A sum of squares for two coupled anharmonic coordinates

(a) A particle in two dimensions has H = −∇² + V with V = x⁴ + x²y²/2 + 2y⁴ − 4xy² (ħ²/2m = 1). E₀ is its lowest energy. Enclose E₀ between a sum of squares and a Gaussian.
(b) As in (a), with V = 4x⁴ + x²y²/2 + 2y⁴ − 4xy².
(c) As in (a), with V = 9x⁴ + x²y²/2 + 2y⁴ − 4xy².

Bounds are rounded outwards (lower ones down, upper ones up). Gaps and percentages come from the rounded numbers as printed.

(a) For any real vector field W, H = ΣAᵢ†Aᵢ + U with Aᵢ = ∂ᵢ + Wᵢ and U = V + div W − |W|². So E₀ ≥ min U.

W = (x/2, y/2) has div W = 1 and |W|² = x²/4 + y²/4, so
  U = x⁴ + x²y²/2 + 2y⁴ − 4xy² − x²/4 − y²/4 + 1
    = (x² − y²/4 − 5/8)² + (31/16)(y² − 16x/31 − 25/62)² + (xy − y)² + (15/31)(x − 5/6)² − 1/24
and E₀ ≥ −1/24 > −0.05.

W = (x − 1/2, 3y/4) has div W = 7/4 and |W|² = x² + 9y²/16 − x + 1/4, so
  U = x⁴ + x²y²/2 + 2y⁴ − 4xy² − x² − 9y²/16 + x + 3/2
    = (x² − y²/4 − 13/16)² + (31/16)(y² − 16x/31 − 63/124)² + (xy − y)² + (27/248)(x − 2/27)² + 293/864
and E₀ ≥ 293/864 > 0.33.

W = (4x/3 − 4y²/3, 2y/3) has div W = 2 and |W|² = 16y⁴/9 − 32xy²/9 + 16x²/9 + 4y²/9, so
  U = x⁴ + x²y²/2 + 2y⁴/9 − 4xy²/9 − 16x²/9 − 4y²/9 + 2
    = (x² + y²/6 − 35/36)² + (7/36)(y² − 2x/7 − 31/42)² + (1/6)(xy − y)² + (19/126)(x − 31/114)² + 11545/12312
and E₀ ≥ 11545/12312 > 0.93.

Upper bound. Let ψ² be Gaussian with variances (α, β) and mean (x₀, 0), so that its kinetic energy is 1/(4α) + 1/(4β). Here ⟨V⟩ = x₀⁴ + 6x₀²α + 3α² + x₀²β/2 + αβ/2 + 6β² − 4x₀β. With α = 1/3, β = 1/3 and x₀ = 1/3, E₀ ≤ (3/4 + 3/4) + (46/81 + 2/27 + 2/3 − 4/9) = 383/162 < 2.37.

So 0.93 ≤ E₀ ≤ 2.37, a gap of 51% of the zero-point energy (2.82). Numerically (uncertified) E₀ ≈ 2.189. On the same scale the lower bounds −0.05, 0.33 and 0.93 miss it by 79%, 66% and 45%, and the upper by 6.4%.

(b) W = (x, y) has div W = 2 and |W|² = x² + y², so
  U = 4x⁴ + x²y²/2 + 2y⁴ − 4xy² − x² − y² + 2
    = 4(x² + y²/16 − 1/2)² + (127/64)(y² − 128x/127 − 24/127)² + (125/127)(x − 48/125)² + 98/125
and E₀ ≥ 98/125 > 0.78.

W = (5x/3 − 1/3, y) has div W = 8/3 and |W|² = 25x²/9 + y² − 10x/9 + 1/9, so
  U = 4x⁴ + x²y²/2 + 2y⁴ − 4xy² − 25x²/9 − y² + 10x/9 + 23/9
    = 4(x² − y²/16 − 17/36)² + (127/64)(y² − 88x/127 − 500/1143)² + (xy − 5y/8)² + (6/127)(x − 35/36)² + 7y²/64 + 803/648
and E₀ ≥ 803/648 > 1.23.

W = (2x − y², y) has div W = 3 and |W|² = y⁴ − 4xy² + 4x² + y², so
  U = 4x⁴ + x²y²/2 + y⁴ − 4x² − y² + 3
    = 4(x² + y²/16 − 1/2)² + (63/64)(y² − 8/21)² + 13/7
and E₀ ≥ 13/7 > 1.85.

Upper bound. Here ⟨V⟩ = 4x₀⁴ + 24x₀²α + 12α² + x₀²β/2 + αβ/2 + 6β² − 4x₀β. With α = 1/5, β = 3/10 and x₀ = 1/10, E₀ ≤ (5/4 + 5/6) + (1321/2500 + 63/2000 + 27/50 − 3/25) = 91897/30000 < 3.07.

So 1.85 ≤ E₀ ≤ 3.07, a gap of 39% of the zero-point energy (3.14). Numerically (uncertified) E₀ ≈ 2.940. On the same scale the lower bounds 0.78, 1.23 and 1.85 miss it by 69%, 54% and 35%, and the upper by 4.1%.

(c) W = (x, y) has div W = 2 and |W|² = x² + y², so
  U = 9x⁴ + x²y²/2 + 2y⁴ − 4xy² − x² − y² + 2
    = 9(x² − y²/12 − 1/6)² + (31/16)(y² − 16x/31 − 14/31)² + 2(xy − y/2)² + (46/31)(x − 7/23)² + 28/23
and E₀ ≥ 28/23 > 1.21.

W = (2x, y) has div W = 3 and |W|² = 4x² + y², so
  U = 9x⁴ + x²y²/2 + 2y⁴ − 4xy² − 4x² − y² + 3
    = 9(x² − y²/18 − 1/3)² + (71/36)(y² − 45x/71 − 33/71)² + (3/2)(xy − y/2)² + (343/284)(x − 165/343)² + y²/8 + 444/343
and E₀ ≥ 444/343 > 1.29.

W = (2x − 1/4, y) has div W = 3 and |W|² = 4x² + y² − x + 1/16, so
  U = 9x⁴ + x²y²/2 + 2y⁴ − 4xy² − 4x² − y² + x + 47/16
    = 9(x² − y²/18 − 5/18)² + (71/36)(y² − 45x/71 − 32/71)² + (3/2)(xy − y/2)² + (59/284)(x − 18/59)² + y²/8 + 1721/944
and E₀ ≥ 1721/944 > 1.82.

W = (2x − y², y) has div W = 3 and |W|² = y⁴ − 4xy² + 4x² + y², so
  U = 9x⁴ + x²y²/2 + y⁴ − 4x² − y² + 3
    = 9(x² + y²/36 − 2/9)² + (143/144)(y² − 64/143)² + 337/143
and E₀ ≥ 337/143 > 2.35.

Upper bound. Here ⟨V⟩ = 9x₀⁴ + 54x₀²α + 27α² + x₀²β/2 + αβ/2 + 6β² − 4x₀β. With α = 1/6, β = 1/3 and x₀ = 1/10, E₀ ≤ (3/2 + 3/4) + (8409/10000 + 53/1800 + 2/3 − 2/15) < 3.66.

So 2.35 ≤ E₀ ≤ 3.66, a gap of 36% of the zero-point energy (3.59). Numerically (uncertified) E₀ ≈ 3.498. On the same scale the lower bounds 1.21, 1.29, 1.82 and 2.35 miss it by 64%, 62%, 47% and 32%, and the upper by 4.5%.